Enclosing the natural occupation numbers of the cyclopentadienyl anion

The cyclopentadienyl anion, C₅H₅⁻, is the planar ring CH–CH–CH–CH–CH, numbered 1 to 5 in that order. The ring atoms lie on a circle in the yz plane, with z pointing from its centre to C1 and numbers increasing from +z towards +y, and outside bonds are radial. Its bonds, and their symmetric copies, are C1–C2 = 1.42 and C–H = 1.09 Å. Ĥ is the Coulomb Hamiltonian of 6 π electrons (30 more are frozen) in 5 orbitals: π₁² π₂² π₃² of Hartree–Fock (RHF) in cc-pVDZ, and the 2 virtual π combinations closest to the STO-3G space. Its rounded integrals define a finite-basis problem, not the continuum one. Energies are in mEh, with totals counted from E(RHF) = −192.206 Eh. The Fock levels are π₁ −264, π₂ −56, π₃ −56, π₄ 581 and π₅ 581. Percentages are uncertified weights of vectors in excitations i → a of the RHF determinant (only the largest are listed).

ψ is the lowest of 28 ¹A₁ states (in C₂v), and n₁ ≥ … ≥ n₅ are the eigenvalues of its spin-summed one-electron density matrix. Given sharp floors L under its energy and β under the next level, bound them from the energies E and occupations of trial states φ: the normalized Møller–Plesset wavefunctions through a given order. Bounds are rounded outwards. Widths are taken from the printed bounds; other table entries, intermediate steps and diagnostics use unrounded values.

As an exception, sums of occupations come from their rounded bounds. The margin (±) from Weyl's inequality is rounded up.

The second ¹A₁ level (40% π₃ → π₅), rounded down, is β = 308. A verified Cholesky factorization of Ĥ − β plus a rank-one term proves that only ψ lies below it (this step needs the whole matrix, and is not timed below). A converged Temple bound gives L ≈ −41.3013. By Eckart, the angle between φ and ψ has sin²θ ≤ (E − L)/(β − L). Half of any orbital's occupation is a probability, sin²α, and no measurement separates two states by more than their angle, so α moves by at most θ. By min–max this holds for each n_k.

Order 2 lies 0.93334 above L, so θ ≤ arcsin √(0.93334/349.301) ≈ 0.05172. Its n₄ = 0.0350 has α = 0.1326, so ψ's lies between 2 sin²(0.1326 − θ) and 2 sin²(0.1326 + θ), in [0.013, 0.068]. Its n₃ = 1.9722 has α = 1.4526, so ψ's lies between 2 sin²(1.4526 − θ) and 2 sin²(1.4526 + θ), in [1.942, 1.992]. Weyl's inequality with the trace distance gives only n₄ = 0.0350 ± 0.104, which does not even prove it positive. The last column divides by the uncertified true n₄ = 0.0463.
φ | dimension | ms to find φ | E − L | θ ≤ | true θ (uncertified) | n₃ of φ | of ψ | n₄ of φ | of ψ | width/n₄
RHF | 1 | <0.1 | 41.3 | 0.352 | 0.22 | 2 | [1.763, 2] | 0 | [0, 0.237] | 5.1
order 1 | 16 | 0.2 | 5.94 | 0.131 | 0.082 | 1.9838 | [1.904, 2] | 0.0196 | [0, 0.104] | 2.2
order 2 | 28 | 0.3 | 0.933 | 0.0518 | 0.032 | 1.9722 | [1.942, 1.992] | 0.0350 | [0.013, 0.068] | 1.2
order 3 | 28 | 0.4 | 0.142 | 0.0202 | 0.012 | 1.9673 | [1.956, 1.977] | 0.0421 | [0.031, 0.055] | 0.52
order 4 | 28 | 0.5 | 0.0205 | 0.00767 | 0.0045 | 1.9655 | [1.9613, 1.9694] | 0.0449 | [0.0404, 0.0496] | 0.20
order 6 | 28 | 0.6 | 0.000356 | 0.00101 | 0.00054 | 1.9647 | [1.9641, 1.9653] | 0.0462 | [0.0455, 0.0468] | 0.028

With order 6's θ ≤ 0.00101:
occupation | φ's natural orbital | in φ | α | in ψ
n₁ | 100% π₁ | 1.9782 | 1.4663 | [1.97780, 1.97865]
n₂, n₃ | degenerate | 1.9647 | 1.4376 | [1.9641, 1.9653]
n₄, n₅ | degenerate | 0.0462 | 0.1525 | [0.0455, 0.0468]

The weak occupations, from n₄ on, add up to [0.0910, 0.0936], while 6 less the others gives [0.0907, 0.0940]. Between 0.02 and 1.98, a common rule for choosing active orbitals, lie n₁ to n₅, and provably no others. Lowering L by 0.1 would widen n₄ to [0.036, 0.057], by 1 to [0.019, 0.084] and by 10 to [0, 0.199].